A moment hierarchy for Cr₇Ni as a ring of 8

Sites 1…7 are Cr³⁺ (s = 3/2); site 8 is Ni²⁺ (s = 1). H = Σ J Sᵢ·Sⱼ over 8 bonds (model values, cm⁻¹):
J = 48 on 1–8, 7–8
J = 12 on 1–2, 2–3, 3–4, 4–5, 5–6, 6–7
It has 49,152 states and 2 site symmetries. Enclose its ground-state energy E₀.

Bounds are rounded outwards (lower ones down, upper ones up). Gaps and percentages come from the printed bounds.

Luttinger–Tisza. As a matrix, J + diag(μ) ⪰ 0 for μ = 47.1 on {1,7}, 24 on {2…6} and 131.5 on {8}. Then H + ½Σ μSᵢ² is a sum of squares, and E₀ ≥ −½Σ μ s(s+1) = −½(2×47.1×3.75 + 5×24×3.75 + 131.5×2) ≥ −533.13. With s² instead, unentangled states have ⟨H⟩ ≥ −306.73.

Or split H into solvable pieces and their symmetry images, and add up the minima. S(A) sums the spins on the sites A:
  12 S₂·S(1,3) ≥ −12×(3/2)×(3 + 1) = −72; likewise S₆·S(5,7)
  12 S₄·S(3,5) ≥ −12×(3/2)×(3 + 1) = −72
  48 S₈·S(1,7) ≥ −48×1×(3 + 1) = −192
So E₀ ≥ −2×72 − 72 − 192 = −408. Luttinger–Tisza's optimum would make 48 S₈·S(1,7) ≈ −263, below its minimum.

From above, couple spins of sizes a and b to c (a ⊗ b → c), step by step. In a coupled state Sᵢ acts as gᵢS(A) (projection theorem), with g = 1 at first. Joining A to B adds the energy K times the product S(A)·S(B), where K = Σ J gᵢgⱼ over the bonds between them:
  Align S(1,7) to 3: g = 1/2.
  Align S(4,6) to 3: g = 1/2.
  S(1,7) with S₈, 3 ⊗ 1 → 2: product (6 − 12 − 2)/2 = −4, K = 2×48×(1/2) = 48, energy −192; g scales by (12 − 4)/6 = 4/3 and −1/3.
  S(1,7,8) with S₃, 2 ⊗ 3/2 → 7/2: product (15.75 − 6 − 3.75)/2 = 3, K = 0, energy 0; g scales by (6 + 3)/15.75 = 4/7 and 3/7.
  S(1,3,7,8) with S₂, 7/2 ⊗ 3/2 → 2: product (6 − 15.75 − 3.75)/2 = −6.75, K = 12×(8/21) + 12×(3/7) = 68/7, energy −459/7; g scales by (15.75 − 6.75)/6 = 3/2 and −1/2.
  S(1,2,3,7,8) with S₅, 2 ⊗ 3/2 → 7/2: product (15.75 − 6 − 3.75)/2 = 3, K = 0, energy 0; g scales by (6 + 3)/15.75 = 4/7 and 3/7.
  S(1,2,3,5,7,8) with S(4,6), 7/2 ⊗ 3 → 1/2: product (0.75 − 15.75 − 12)/2 = −13.5, K = 12×(18/49)×(1/2) + 2×12×(3/7)×(1/2) + 12×(16/49)×(1/2) = 456/49, energy −6156/49.
So E₀ ≤ −192 − 459/7 − 6156/49 = −18777/49, with S = 1/2.

Matrix-product states of spin 1/2 keeping 10, 30 and 34 multiplets (0.8 s) certify E₀ ≤ −393.52, −393.54 and −393.54. From below, minimize ⟨H⟩ over moments that obey ⟨O†O⟩ ≥ 0 for O in a growing span of operators, and two commutator conditions that any ground state meets. Quadratics are Sᵢ·Sⱼ, Sᵢ×Sⱼ and the symmetric traceless tensors SᵢᵃSⱼᵇ (also with i = j). Gaps are relative to the best trial energy, −393.54:
  the identity and the 8 spins, which is Luttinger–Tisza with the best μ (16 moments, <0.1 s): E₀ ≥ −532.91, gap 35%
  + quadratics on the 8 bonds (94 moments, <0.1 s): E₀ ≥ −401.46, gap 2.0%
  + quadratics on 16 pairs within distance 2 (193 moments, 0.1 s): E₀ ≥ −397.33, gap 0.96%
  + quadratics on all 28 pairs (230 moments, 0.3 s): E₀ ≥ −395.47, gap 0.49%
  + ⟨[H, Sᵢ·Sⱼ×Sₖ]⟩ = 0 (230 moments, 0.3 s): E₀ ≥ −395.23, gap 0.43%
  + ⟨[O†, [H, O]]⟩ ≥ 0 (230 moments, 1 s): E₀ ≥ −394.93, gap 0.35%
  + Sᵢ(Sⱼ·Sₖ) and Sᵢ·Sⱼ×Sₖ on connected sites (550 moments, 1 s): E₀ ≥ −393.80, gap 0.066%
So −49.225 ≤ E₀/8 ≤ −49.192. Entanglement gains at least −306.73 + 393.54 = 86.81 cm⁻¹, and the enclosure's width, 0.26, is 0.30% of that.

The quadratics gain 137.44 in reaching −395.47. That bound falls to −403.92 (6% of the gain lost) without Sᵢ·Sⱼ, falls to −461.40 (48% of the gain lost) without Sᵢ×Sⱼ and falls to −395.59 (under 1% of the gain lost) without the tensors.

Uncertified mean ⟨Sᵢ·Sⱼ⟩ in the last relaxation (trial state in brackets), for 17 of the 28 pairs:
  distance 1: −2.79 (−2.78) on 2 pairs like 1–2, −1.97 (−1.97) on 2 pairs like 1–8, −2.86 (−2.86) on 2 pairs like 2–3, −2.87 (−2.87) on 2 pairs like 3–4
  distance 2: 1.92 (1.93) on 2 pairs like 1–3, 2.12 (2.12) on 1–7, 2.00 (2.00) on 2 pairs like 2–4
  distance 3: −1.84 (−1.86) on 2 pairs like 1–4
  distance 4: 1.75 (1.76) on 2 pairs like 1–5
The pieces' gap of 3.7% arises as the trial state's unrounded correlations give 12 S₂·S(1,3) ≈ −67.6 against −72, 12 S₄·S(3,5) ≈ −68.8 against −72 and 48 S₈·S(1,7) ≈ −189.5 against −192.

With ⟨H⟩ at most the trial energy, quadratics and commutators certify that in any ground state ⟨Sᵢ·Sⱼ⟩, averaged over the 2 pairs like 1–2, is in [−2.9, −2.67], below the unentangled limit −2.25. Likewise S(S+1) ≤ 1.2, so the total spin is 1/2. As no loop is frustrated, Lieb–Mattis agrees.